Ground-state bootstrap of an anharmonic well in a magnetic field

A spinless particle of unit mass and charge moves in ℝ², with ħ = 1, in a uniform field B = 1 across the plane. H = ½(p − A)² + V, with A = ½B(−y, x) and
  V = −(x² + y²) − (x² + y²)² + 0.5x²y² + 0.25(x² + y²)³ − x.
Bound the ground energy E₀ on both sides.

Bounds, including those on V and trial energies, are rounded outwards (lower ones down, upper ones up). Widths, growth factors and percentages come from the printed numbers, and keep two significant digits.

Expanded,
  H = 0.5p_x² + 0.5p_y² − 0.5xp_y + 0.5yp_x + 0.25x⁶ + 0.75x⁴y² + 0.75x²y⁴ + 0.25y⁶ − x⁴ − 1.5x²y² − y⁴ − 0.875x² − 0.875y² − x.
Means are averaged over the symmetry y → −y with complex conjugation. The equations of motion are
  i[H, x] = p_x + 0.5y
  i[H, y] = p_y − 0.5x
  i[H, p_x] = 0.5p_y − 1.5x⁵ − 3x³y² − 1.5xy⁴ + 4x³ + 3xy² + 1.75x + 1
  i[H, p_y] = −0.5p_x − 1.5x⁴y − 3x²y³ − 1.5y⁵ + 3x²y + 4y³ + 1.75y
and stationarity gives
  O = y: ⟨p_y⟩ − 0.5⟨x⟩ = 0
  O = p_x: 0.5⟨p_y⟩ − 1.5⟨x⁵⟩ − 3⟨x³y²⟩ − 1.5⟨xy⁴⟩ + 4⟨x³⟩ + 3⟨xy²⟩ + 1.75⟨x⟩ + 1 = 0
  O = xy: ⟨xp_y⟩ + ⟨yp_x⟩ − 0.5⟨x²⟩ + 0.5⟨y²⟩ = 0
  O = xp_x: ⟨p_x²⟩ + 0.5⟨xp_y⟩ + 0.5⟨yp_x⟩ − 1.5⟨x⁶⟩ − 3⟨x⁴y²⟩ − 1.5⟨x²y⁴⟩ + 4⟨x⁴⟩ + 3⟨x²y²⟩ + 1.75⟨x²⟩ + ⟨x⟩ = 0
  O = yp_y: ⟨p_y²⟩ − 0.5⟨xp_y⟩ − 0.5⟨yp_x⟩ − 1.5⟨x⁴y²⟩ − 3⟨x²y⁴⟩ − 1.5⟨y⁶⟩ + 3⟨x²y²⟩ + 4⟨y⁴⟩ + 1.75⟨y²⟩ = 0
No operator lowers the ground energy, so ⟨O†[H, O]⟩ ≥ 0:
  O = x − iy: −⟨xp_y⟩ + ⟨yp_x⟩ + 0.5⟨x²⟩ + 0.5⟨y²⟩ + 1 ≥ 0
  O = p_x + ip_y: −0.5⟨p_x²⟩ − 0.5⟨p_y²⟩ + 1.5⟨x⁵p_y⟩ − 1.5⟨x⁴yp_x⟩ + 3⟨x³y²p_y⟩ − 3⟨x²y³p_x⟩ + 1.5⟨xy⁴p_y⟩ − 1.5⟨y⁵p_x⟩ − 4⟨x³p_y⟩ + 3⟨x²yp_x⟩ − 3⟨xy²p_y⟩ + 4⟨y³p_x⟩ − 1.75⟨xp_y⟩ + 1.75⟨yp_x⟩ − ⟨p_y⟩ + 4.5⟨x⁴⟩ + 9⟨x²y²⟩ + 4.5⟨y⁴⟩ − 7.5⟨x²⟩ − 7.5⟨y²⟩ − 1.75 ≥ 0
  O = p_x − ip_y: 0.5⟨p_x²⟩ + 0.5⟨p_y²⟩ − 1.5⟨x⁵p_y⟩ + 1.5⟨x⁴yp_x⟩ − 3⟨x³y²p_y⟩ + 3⟨x²y³p_x⟩ − 1.5⟨xy⁴p_y⟩ + 1.5⟨y⁵p_x⟩ + 4⟨x³p_y⟩ − 3⟨x²yp_x⟩ + 3⟨xy²p_y⟩ − 4⟨y³p_x⟩ + 1.75⟨xp_y⟩ − 1.75⟨yp_x⟩ + ⟨p_y⟩ + 4.5⟨x⁴⟩ + 9⟨x²y²⟩ + 4.5⟨y⁴⟩ − 7.5⟨x²⟩ − 7.5⟨y²⟩ − 1.75 ≥ 0
  O = p_x − ix: −⟨p_x²⟩ + 0.5⟨xp_y⟩ − 0.5⟨yp_x⟩ − 1.5⟨x⁶⟩ − 3⟨x⁴y²⟩ − 1.5⟨x²y⁴⟩ + 7.75⟨x⁴⟩ + 7.5⟨x²y²⟩ + 0.75⟨y⁴⟩ − 4.25⟨x²⟩ − 1.5⟨y²⟩ + ⟨x⟩ − 0.375 ≥ 0
  O = p_y − iy: −⟨p_y²⟩ + 0.5⟨xp_y⟩ − 0.5⟨yp_x⟩ − 1.5⟨x⁴y²⟩ − 3⟨x²y⁴⟩ − 1.5⟨y⁶⟩ + 0.75⟨x⁴⟩ + 7.5⟨x²y²⟩ + 7.75⟨y⁴⟩ − 1.5⟨x²⟩ − 4.25⟨y²⟩ − 0.375 ≥ 0
Products of x and p are Weyl-ordered.

The lowest Landau level and V ≥ −7.037, which a sum of squares proves, give E₀ ≥ −6.537.

By themselves, squares O†O with O above weight 3 add nothing, since their leading terms can't cancel. They count in the rows that impose both ⟨O†O⟩ ≥ 0 and ⟨O†[H, O]⟩ ≥ 0. The weights are 1 for x and y and 3 for each momentum. The table has the least and greatest ⟨H⟩ that the constraints allow, for all O up to a weight, from exactly checked semidefinite duals. The width between them is relative to E₀ − min V ≈ 3.54.

constraints | free moments | lower | upper | width | seconds
squares only | 27 | −3.63 | none | — | 0.03
both, weight 3 | 27 | −3.63 | 0.10 | 1.1 | 0.08
both, weight 4 | 48 | −3.510 | −1.17 | 0.66 | 0.3
both, weight 5 | 76 | −3.4987 | −3.19 | 0.087 | 1
both, weight 6 | 106 | −3.497422 | −3.4929 | 0.0013 | 4
both, weight 7 | 148 | −3.49738354 | −3.497364 | 5.5×10⁻⁶ | 16
both, weight 8 | 202 | −3.49738336 | −3.49738321 | 4.2×10⁻⁸ | 56

A trial state with 46 oscillator states a mode gives E₀ ≤ −3.49738335. With constraints left out at weight 6, each bound's distance from the opposite end of the best interval, [−3.49738336, −3.49738335], grows by the factor in brackets:

restriction | lower | upper
momenta appear in no product | −3.512 (×380) | −0.43 (×680)
no product of two momenta | −3.497459 (×2.0) | −3.455 (×9.5)
no O above weight 3 mixes variables | −3.5070 (×250) | −0.82 (×600)
⟨O†[H, O]⟩ ≥ 0 only to weight 5, stationarity kept | −3.497448 (×1.7) | −3.4917 (×1.3)
⟨O†O⟩ only to weight 5 | −3.49784 (×12) | −3.35 (×33)

With ⟨H⟩ at most the trial state's energy, the constraints bound other means, beside uncertified values.

mean of | certified at weight 6 | an optimum with squares only
L = xp_y − yp_x | [1.13166, 1.13204] | 1.14
x² + y² | [2.64358, 2.64379] | 2.66
x | [1.44758, 1.44813] | 1.23
x² − y² | [1.8656, 1.8676] | 1.16
(x² + y²)² | [8.02244, 8.02335] | 8.10

The trial states (x + iy)ᵐ exp(−(x² + y²)/4v) have energies
  m = 0: 0.25/v − 1.75v − 7.5v² + 12v³ ≤ −0.780 at v = 0.55
  m = 1: 0.5/v − 0.5 − 3.5v − 22.5v² + 48v³ ≤ −1.192 at v = 0.42
  m = 2: 0.75/v − 1 − 5.25v − 45v² + 120v³ ≤ −1.064 at v = 0.34
At B = 0, weight 6 and a trial state put the ground energy in [−3.546167, −3.546117], so the diamagnetic shift is in [0.0487336, 0.0487837]. Keeping the zero-field state adds B²⟨x² + y²⟩/8 ≈ 0.329, which is 570% above the shift's upper bound. In other fields, at weight 6:

B | E₀ | ⟨xp_y − yp_x⟩
0.5 | [−3.5338, −3.5285] | [0.5584, 0.5606]
1.5 | [−3.4396, −3.4333] | [1.7196, 1.7224]
2 | [−3.363, −3.350] | [2.3260, 2.3313]